Levels of a sum of two powers, bounded by its classical partition function

In the continuum in three dimensions, H = −∇² + V(r) (ħ = 1, mass ½), with V(r) = r⁴ + 0.2√r. Bound the lowest level E for ℓ = 0, 1, 2, 3, 4, 6 and 9, from integrals of the Boltzmann factor e^(−tV). Errors, in brackets, are relative to the kinetic energy.

Bounds are rounded outwards (lower ones down, upper ones up). Errors come from the printed numbers, unless stated otherwise.

Dividing out r^ℓ makes each of these levels a ground state in D = 3 + 2ℓ dimensions. There the classical partition function is Z = cJ/t^(D/2), with J = ∫r^(D−1) e^(−tV) dr and c = 2^(1−D)/Γ(D/2). Golden–Thompson gives e^(−tE) ≤ Z for every t (Symanzik's bound). One can instead bound the kinetic energy by the density's entropy (log-Sobolev), and then use Gibbs' variational principle. That raises the bound to E ≥ (D ln(e/2) − ln Z)/t, which is exact for an oscillator. For comparison, Hardy's inequality gives E ≥ min[V + 0.25(D − 2)²/r²]. From above, ψ = e^(−tV/2) has the energy ⟨V⟩ + 0.25t²⟨V′²⟩, where V′ = 0.1/√r + 4r³. Integrals are enclosed in interval arithmetic, and errors are measured from the middle of a validated node count's interval.

For ℓ = 0, D = 3, c = 1/(2√π) and 3.9834 < E < 3.9835, with a kinetic energy near 2.55.
- Hardy's inequality gives the minimum of V + 0.25/r², at r ≈ 0.70, so E ≥ 0.91 (121%).
- Symanzik, at t = 0.91: J ≈ 0.2793 and ln Z ≈ −2.400, so E ≥ 2.63 (53%).
- Log-Sobolev, at t = 0.6: J ≈ 0.40115, so tE is at least about 0.9206 + 1.4127, and E ≥ 3.888 (3.7%). Numerically, Gibbs' step causes 71% of the unrounded error.
- The trial state, at t = 0.55: ⟨V⟩ ≈ 1.531 and ⟨V′²⟩ ≈ 36.303, so E ≤ 4.28 (12%).

The log-Sobolev bound in the other sectors:
ℓ | c | t | J | ln Z | lower
1 | 1/(12√π) | 0.54 | 0.4367 | −2.345 | 7.18 (2.9%)
2 | 1/(120√π) | 0.49 | 0.7165 | −3.197 | 10.90 (2.3%)
3 | 1/(1680√π) | 0.46 | 1.457 | −4.128 | 14.97 (1.9%)
4 | 1/(30240√π) | 0.43 | 3.683 | −4.944 | 19.34 (1.6%)
6 | 1/(17297280√π) | 0.39 | 34.11 | −6.647 | 28.84 (1.2%)
9 | 1/(670442572800√π) | 0.35 | 1977 | −9.191 | 44.67 (0.90%)

The other two lower bounds, the trial state's upper bound, and the true level with its uncertified kinetic energy:
ℓ | Hardy | Symanzik | trial state | E between | ⟨T⟩
1 | 3.44 (81%) | 4.83 (52%) | 7.72 (8.5%) | 7.316 and 7.317 | 4.76
2 | 6.63 (61%) | 7.30 (52%) | 11.55 (6.7%) | 11.065 and 11.066 | 7.25
3 | 10.27 (49%) | 10.01 (52%) | 15.70 (5.4%) | 15.158 and 15.159 | 9.97
4 | 14.2 (41%) | 12.9 (52%) | 20.14 (4.6%) | 19.545 and 19.546 | 12.9
6 | 23.1 (31%) | 19.2 (51%) | 29.76 (3.6%) | 29.074 and 29.075 | 19.2
9 | 38.2 (23%) | 29.7 (51%) | 45.72 (2.6%) | 44.937 and 44.938 | 29.8

Hardy beats Symanzik for ℓ = 3, 4, 6 and 9, but never beats log-Sobolev here.